A band-filling lower bound for the infinite-U Hubbard model on the kagome lattice at n = 1/3

Spin-½ electrons move on an infinite two-dimensional lattice with sites A, B and C in each cell, and the operators c are projected so that no site is doubly occupied. Each cell's bonds, with the far end's cell offset in brackets, are A–B, A–C, B–C, B–A(1,0), C–A(0,1), B–C(1,−1). Each site has four bonds.

  H = −Σ_bonds t T_ij,

with T_ij = Σ_σ (c†_iσ c_jσ + h.c.) and n_i = n_i↑ + n_i↓. Here t = 1. There are n = 1/3 electrons per site, or 1 per cell, and e is the ground-state energy per site. How well does Pauli's principle for the projected operators bound e?

Bounds are rounded outwards (lower ones down, upper ones up), and a tiny safety margin can shift even round values. Gaps and percentages come from the printed numbers.

All sites are equivalent, so a ground state averaged over lattice symmetries and spin rotations has ⟨n_iσ⟩ = 1/6. The projected operators obey {c_iσ, c†_jσ} = δ_ij (1 − n_i,−σ), so a level ε of the hopping matrix holds at most 5/6 of an electron of each spin. For any μ,
  e ≥ (1/3)μ + 2 avg f(ε), with f = min(0, τ) and τ = (5/6)(ε − μ),
where avg is the mean over the levels.

At wave vector k the levels solve ε³ − (6 + 2 cos k₁ + 2 cos k₂ + 2 cos(k₁ − k₂))ε + 4 + 4 cos k₁ + 4 cos k₂ + 4 cos(k₁ − k₂) = 0. Let w sum the products of t over the walks of j steps from A to each site. By j:
    1: 1 on B(−1,0), C(0,−1), B, C. Σw² = 4.
    2: 4 on A; 1 on A(−1,0), B(−1,0), C(−1,0), B(−1,1), A(0,−1), B(0,−1), C(0,−1), B, C, A(0,1), C(1,−1), A(1,0). Σw² = 28.
    3: 7 on 4 sites; 4 on A; 2 on 10 sites; 1 on 12 sites. Σw² = 264.
    4: 28 on A; 15 on 4 sites; 12 on 4 sites; 11 on 4 sites; 6 on A(−1,1), A(1,−1); 4 on 8 sites; 3 on 4 sites; 2 on A(−1,−1), A(1,1); 1 on 16 sites. Σw² = 3004.
    5: 66 on 4 sites; 60 on A; 36 on 4 sites; 34 on 4 sites; 32 on A(−1,1), A(1,−1); 20 on 8 sites; 17 on 4 sites; 8 on A(−1,−1), A(1,1); 6 on 4 sites; 5 on 8 sites; 4 on 4 sites; 2 on 10 sites; 1 on 12 sites. Σw² = 37824.
    6: 264 on A; 196 on 4 sites; 152 on 4 sites; 139 on 4 sites; 112 on A(−1,1), A(1,−1); 79 on 8 sites; 63 on 4 sites; 44 on A(−1,−1), A(1,1); 32 on 4 sites; 29 on 8 sites; 24 on 4 sites; 12 on A(−2,2), A(2,−2); 11 on 8 sites; 7 on 8 sites; 5 on 4 sites; 3 on 4 sites; 2 on 8 sites; 1 on 16 sites. Σw² = 502784.
The moment M_j = avg ε^j is (−1)^j w at the start, and M_2j = Σw². These and longer walks give M_1 = 0, M_2 = 4, M_3 = −4, M_4 = 28, M_5 = −60, M_6 = 264, M_7 = −784 and M_8 = 3004.

A site's |t| add up to 4, so x = ε/4 lies in [−1, 1], and any polynomial p(x) ≤ f there gives a bound. It suffices that p ≤ 0 and p ≤ τ, which exact root isolation confirms. The mean of x^j is M_j/4^j.
  μ = −1.5: τ = (5/6)ε + 1.25, p = −1.333x² + 0.667x − 0.084, and −0.5 + 2(−0.084 − 1.333 × 0.25) gives e ≥ −1.3345.
  μ = −2.4: τ = (5/6)ε + 2, p = −1.16x⁴ + 0.607x³ + 0.132x² − 0.055x − 0.01, and −0.8 + 2(−0.01 + 0.132 × 0.25 + 0.607 × (−0.0625) − 1.16 × 0.109375) gives e ≥ −1.0837.
  μ = −2.2: τ = (5/6)ε + 11/6, p = 1.693x⁶ − 0.038x⁵ − 2.868x⁴ + 0.879x³ + 0.452x² − 0.091x − 0.028, and −11/15 + 2(−0.028 + 0.452 × 0.25 + 0.879 × (−0.0625) − 2.868 × 0.109375 − 0.038 × (−15/256) + 1.693 × 33/512) gives e ≥ −1.0779.
For the last, with each entry rounded from its exact value:
ε | τ | f | p
−4 | −1.500 | −1.500 | −1.501
−3 | −0.667 | −0.667 | −0.673
−2 | 0.167 | 0 | −0.131
−1 | 1.000 | 0 | −0.001
0 | 1.833 | 0 | −0.028
1 | 2.667 | 0 | −0.020
2 | 3.500 | 0 | −0.005
3 | 4.333 | 0 | −0.086
4 | 5.167 | 0 | −0.001

Upper bounds come from trial states. Uncorrelated sites, filled at random, have energy 0. A Fermi sea with one fixed spin direction on each site (a net spin of 0.17 per site) gives e ≤ −0.8581. Separate strips holding 8/9 of the bonds, in matrix-product states of bond dimension 50, give e ≤ −0.8110. A gap is the distance from a lower bound to −0.8581, relative to the energy 0.8581 gained over the uncorrelated sites.

Higher degrees use longer walks:
highest degree allowed | μ | lower bound | gap | seconds
2 | −1.5 | −1.3345 | 56% | 0.1
4 | −2.4 | −1.0837 | 26% | <0.1
6 | −2.2 | −1.0779 | 26% | 0.1
8 | −2.26 | −1.0455 | 22% | 0.2
12 | −2.29 | −1.0292 | 20% | 0.2
16 | −2.29 | −1.0248 | 19% | 0.4
24 | −2.26 | −1.0206 | 19% | 0.7

Without the projection, the degree-24 bound on the free band is −1.0668, a gap of 24%. The table's last row closes 22% of that.

Anderson's bound instead spreads one cell of H − μN over equivalent terms of an operator h on the sites A01 B01 C01 A02 C10 A11, numbered from 1, and takes its lowest level over all particle numbers. Sites are named by position, so B10 is site B of cell (1,0). The best weights, at μ = −1.88, round to
  h = −1.43 T_12 − 0.14 T_13 − 1.43 T_23 − 2.86(T_25 + T_26)/2 − 0.14 T_56 + 0.68 n_1 + 2.9 n_2 + 0.69 n_3 + 1.37(n_5 + n_6)/2.
With 0, 1, 2, … electrons the lowest levels are about 0.00, −1.370, −1.371, −1.371, −0.37, 0.74, 5.64. The proved minimum gives e ≥ [−1.3710 − 1.88]/3 ≥ −1.0837. A separate certificate, not shown, has less rounded coefficients, and its own minimum over all particle numbers gives −1.0836.
Below, n varies, and new upper bounds are from mean-field states.
n | no projection | degree 24 | cluster | upper bound
1/8 | −0.4610 | −0.4584 | −0.5001 | −0.4214
1/4 | −0.8466 | −0.8265 | −0.8916 | −0.7150
1/3 | −1.0668 | −1.0206 | −1.0836 | −0.8581
1/2 | −1.4377 | −1.2883 | −1.1651 | −0.8643
3/4 | −1.7614 | −0.9729 | −0.8665 | −0.4999
7/8 | −1.7696 | −0.5038 | −0.5001 | −0.2499
The cluster beats the degree-24 bound at n = 1/2, 3/4 and 7/8.

Result: −1.0206 ≤ e ≤ −0.8581, a gap of 19%. The lower bound comes from band filling at degree 24, by a separate certificate that is not shown.